Temple's bound for LiHe₂H₃⁹⁺ as a piece of the triangular lattice

Nuclei 1–6, of charges 2, 3, 2, 1, 1, 1, are fixed in the xy plane at (0,1), (1,0), (2,1), (4,1), (6,1) and (8,1), with x in units of 0.3 and y in units of 0.3√3. An electron in ℝ³, at distances r₁, …, r₆ from them, has H = −½Δ − 2/r₁ − 3/r₂ − 2/r₃ − 1/r₄ − 1/r₅ − 1/r₆ in atomic units. We enclose its ground energy E from a trial function's mean ⟨H⟩ and variance σ².

Bounds are rounded outwards (lower ones down, upper ones up), and gaps come from the printed numbers. Each basis's ⟨H⟩ and Eckart's numerator are rounded up, and ρ and Eckart's denominator down.

The point group is Cs, and no two sites are equivalent. The distances, which the sums use unrounded, are
site | to 1 | to 2 | to 3 | to 4 | to 5 | to 6 | others' charge/distance, summed | ⟨H⟩ in its 1s orbital
1 | 0 | 0.6 | 0.6 | 1.2 | 1.8 | 2.4 | 10.1 | −10.5
2 | 0.6 | 0 | 0.6 | 1.04 | 1.59 | 2.16 | 8.72 | −12.7
3 | 0.6 | 0.6 | 0 | 0.6 | 1.2 | 1.8 | 11.4 | −11.4
4 | 1.2 | 1.04 | 0.6 | 0 | 0.6 | 1.2 | 10.4 | −7.24
5 | 1.8 | 1.59 | 1.2 | 0.6 | 0 | 0.6 | 8.00 | −6.27
6 | 2.4 | 2.16 | 1.8 | 1.2 | 0.6 | 0 | 5.83 | −5.20

The ground state has no node, so the group leaves it unchanged, and all trial functions below are invariant too. If ρ is at most the next level of that symmetry, then ⟨(H−E)(H−ρ)⟩ ≥ 0, so E ≥ ⟨H⟩ − σ²/(ρ − ⟨H⟩) once ⟨H⟩ < ρ. Birman–Schwinger with N Sturmian shells on each of the 6 sites and a bounded tail certifies these floors under the first three such levels:
N | lowest | second | third | time
2 | −16.4 | −12.0 | −11.0 | 20 ms
4 | −14.6 | −9.71 | −9.00 | 30 ms
6 | −14.2 | −9.38 | −8.62 | 90 ms
8 | −14.2 | −9.29 | −8.52 | 0.5 s
10 | −14.08 | −9.259 | −8.474 | 2.0 s
So take ρ = −9.26.

As a first trial function u, add up
−e^(−1.2r₁²) + 5e^(−10r₁²);
e^(−1.2r₂²) + 10e^(−10r₂²);
4e^(−1.2r₃²) + 6e^(−10r₃²);
−2e^(−1.2r₄²) + e^(−10r₄²);
e^(−1.2r₅²).
With T = −½Δ and V = T − H, normalized u has ⟨T⟩ = 5.12, ⟨V⟩ = 18.54, ‖Tu‖² = 84.1, 2⟨Tu,Vu⟩ = 284.8 and ⟨V²⟩ = 417.8. So ⟨H⟩ is in [−13.42, −13.41] and σ² = ‖Hu‖² − ⟨H⟩² ≈ 84.1 − 284.8 + 417.8 − 179.9, from unrounded integrals, is at most 37.3, which gives E ≥ −13.42 − 37.3/4.15 ≥ −22.5.

Now give each site Gaussians with exponents 0.25×2.5ʲ, j = 0–31 for s, 1–10 for p, 1–6 for d and 2–4 for f, and keep their combinations of that symmetry; the interval integrals take 14 s. Temple uses the Ritz vector, and Lehmann's bound is Temple's maximized over the basis, which grows in j or in angular momentum, whichever gives the smaller σ². The split is the percentage of σ² within 0.04 of a site, from 0.04 to 0.4, and beyond 0.4 (uncertified).
basis | size | ⟨H⟩ | σ² ≤ | split | Temple | Lehmann | its gap/(−E)
s, j≤3 | 24 | −13.56 | 28.5 | 39/52/9 | −20.2 | −18.3 | 34%
s, j≤6 | 42 | −13.91 | 17.0 | 76/21/3 | −17.6 | −16.2 | 16%
s, j≤10 | 66 | −13.922 | 5.12 | 54/36/10 | −15.03 | −14.73 | 5.8%
s, j≤15 | 96 | −13.922 | 2.66 | 12/69/19 | −14.50 | −14.40 | 3.4%
sp, j≤15 | 216 | −14.0406 | 0.405 | 75/21/4 | −14.126 | −14.109 | 0.49%
sp, j≤20 | 246 | −14.0406 | 0.139 | 26/61/13 | −14.070 | −14.066 | 0.18%
spd, j≤20 | 354 | −14.04238 | 0.0328 | 91/7/2 | −14.0493 | −14.0489 | 0.046%
spd, j≤25 | 384 | −14.04238 | 0.00654 | 52/36/12 | −14.0438 | −14.0436 | 0.0087%
spd, j≤31 | 420 | −14.042381 | 0.00371 | 15/63/22 | −14.04316 | −14.04300 | 0.0044%
spdf, j≤31 | 492 | −14.042403 | 0.00126 | 25/52/23 | −14.04267 | −14.04263 | 0.0016%
In the last row Temple's bound is 0.00126/4.78 ≈ 0.00026 under ⟨H⟩, and beats the Sturmian floor −14.08.

Raising the top exponent from 2.3×10⁷ to 2.2×10⁹ divides σ² by 5.0 and lifts Temple's bound by 0.0055, while the unrounded ⟨H⟩ moves by less than 10⁻⁹. A missing cusp costs variance in proportion to (charge × ψ)² at the site. The best ψ has |ψ| = 1.3 at {1}, |ψ| = 2.6 at {2}, |ψ| = 1.6 at {3}, |ψ| = 0.30 at {4}, |ψ| = 0.038 at {5} and |ψ| = 0.0036 at {6}, which, counting every site, predicts shares of 9%, 78%, 13%, <1%, <1% and <1%; within 0.04 of the sites, the row spd, j≤20 has 9%, 78%, 13%, <1%, <1% and <1% (rounded to total 100%). In the row s, j≤6, Lehmann's vector cuts Temple's error, measured from −14.042403, 1.6-fold although only 67% of it is the wanted state; 30% is the last row's second Ritz state, at −9.23.

Leaving out some of the 492 functions moves the two unrounded bounds as follows:
left out | ⟨H⟩ rises by | Lehmann falls by
j>10 | 4.4×10⁻⁵ | 0.38
exponents up to 0.625 | 1.5×10⁻⁵ | 4.3×10⁻⁵
p | 0.0067 | 0.064
d | 0.00098 | 0.012
f | 2.2×10⁻⁵ | 0.00037
those on {1} | 0.027 | 0.16
those on {2} | 0.22 | 0.18
those on {3} | 0.043 | 0.068
those on {4} | 0.00043 | 0.0020
those on {5} | 7.6×10⁻⁶ | 0.00011
those on {6} | 1.9×10⁻⁷ | 2.8×10⁻⁶

With ρ = −12 from N = 2, Temple's last gap would be 0.00062 in place of 0.00026. Lehmann's method with two levels under ρ = −8.48 gives E ≥ −14.04260. Its floor for the second level of this symmetry, with the second Ritz value, puts that level in [−9.22877, −9.22807], which is [4.81363, 4.81453] above E. By Eckart's inequality, at most (⟨H⟩ − E)/(ρ − E) ≤ 0.00020/4.78 ≤ 4.2×10⁻⁵ of the last Ritz vector's squared norm lies outside the true state. Altogether −14.0426 ≤ E ≤ −14.042403.